Exactly solvable pieces for the spin-1/2 Heisenberg model on the stacked honeycomb lattice, J = (1, 1)

Spins 1/2 sit on the infinite stacked honeycomb lattice (identical layers directly above each other). Its 3D cell has two sites (A1, A2), and A2(−1,0,0) is A2 shifted by (−1,0,0) cells. Each cell's five bonds form two symmetry classes:
class 1, J₁ = 1: A1–A2, A1–A2(−1,0,0), A1–A2(0,−1,0) (in a layer, making sheets)
class 2, J₂ = 1: A1–A1(0,0,1), A2–A2(0,0,1) (between layers, making chains)
H = Σ J Sᵢ·Sⱼ counts each bond once, with ħ = 1. Bound the ground-state energy per site, e.

Decimal bounds are rounded outwards (lower ones down, upper ones up). Gaps and percentages come from the printed numbers.

Let cₖ be the mean of ⟨S·S⟩ over class k. The classes have 3/2 and 1 bonds per site, so e = (3/2)c₁ + c₂. An operator inequality on a small piece, averaged over its symmetry copies, constrains c₁ and c₂ in any state. Minimizing e under such constraints gives a lower bound. A piece's sites are numbered as listed, and a sum of spins shares its letter with its quantum number.

Single bonds allow −3/4 ≤ c₁, c₂ ≤ 1/4, so e ≥ −15/8, with the optimum c = (−3/4, −3/4).

Stars.
(a) On the five-arm star {A1, A2, A1(0,0,1), A1(0,0,−1), A2(−1,0,0), A2(0,−1,0)}, K = S₂+…+S₆ and T = S₁+K give S₁·K = (1/2)T(T+1) − (1/2)K(K+1) − 3/8, with minimum −7/4 at (K, T) = (5/2, 2) (next −5/4 at (3/2, 1), then −3/4 at (1/2, 0)). Its bonds 1–2, 1–5, 1–6 (class 1) and 1–3, 1–4 (class 2) give 3c₁ + 2c₂ ≥ −7/4, which the last optimum's −15/4 violates.
By (a), e = (1/2)(3c₁ + 2c₂) ≥ −7/8, now at c = (−5/12, −1/4).

Complete multipartite pieces.
(b) On the square {A1, A2(0,0,1), A2, A1(0,0,1)} (opposite corners first), K = S₁+S₂, L = S₃+S₄ and T = K+L give K·L = (1/2)T(T+1) − (1/2)L(L+1) − (1/2)K(K+1), with minimum −2 at (K, L, T) = (1, 1, 0) (next −1 at (1, 1, 1)). Its bonds 1–3, 2–4 (class 1) and 1–4, 2–3 (class 2) give 2c₁ + 2c₂ ≥ −2, which the last optimum's −4/3 satisfies.
They gain nothing, as c = (−5/12, −1/4) still satisfies the one inequality kept for these pieces.

Trial states give upper bounds.
Put A2 down and A1 up, reversing with each step along the third axis. Then 3 of 3 and 2 of 2 bonds are antiparallel, so c = (−1/4, −1/4) and e ≤ −5/8 = −0.625.
On each antiparallel bond, with i up and j down, now apply exp(−2iθ SˣᵢSʸⱼ), and write s = sin θ, u = cos θ. These gates commute, and a partner of spin S shortens a site's mean spin by u^(2S). Summing 2S over a site's partners gives m = 5. With g = uᵐ⁻¹, a gated bond's ⟨S·S⟩ is multiplied by gᵢgⱼ + s(gᵢ + gⱼ):
  c₁ = −(1/4)u⁸ − (1/2)su⁴
  c₂ = −(1/4)u⁸ − (1/2)su⁴
At s = 0.21, c ≈ (−0.304676, −0.304676) and e ≤ −0.7616.

Each row keeps the pieces above it, except in the last column. Gaps run from the exact fractions above to the −0.7616 of the gated state, relative to its magnitude.
pieces added | inequalities kept for these pieces (the strongest for each left side) | e ≥ | gap | e ≥ from these and single bonds
single bonds | 4 | −1.8750 | 146% | −1.8750
stars | 7 | −0.8750 | 15% | −0.8750
complete multipartite pieces | 1 | −0.8750 | 15% | −1.3750
The last column also rests on:
  for complete multipartite pieces, e = (1/2)c₁ + (1/2)(2c₁ + 2c₂) ≥ −3/8 − 1 = −11/8
Of the inequalities kept in all rows together, six aren't printed above, as no bound in the table needs them.

So −0.8750 ≤ e ≤ −0.7616. With e ≤ −0.7616, the inequalities above force c₁ ≤ −0.007.

Varying J₂ alone also uses:
  3c₁ ≥ −5/4, from equal weights on the three-arm star {A1, A2, A2(−1,0,0), A2(0,−1,0)}
  c₁ + 2c₂ ≥ −5/4, from equal weights on the three-arm star {A1, A2, A1(0,0,1), A1(0,0,−1)}
The bound is then a broken line:
J₂ | optimal c | e ≥
0 to 1 | (−5/12, −1/4) | −5/8 − (1/4)J₂
1 to 2 | (−1/4, −1/2) | −3/8 − (1/2)J₂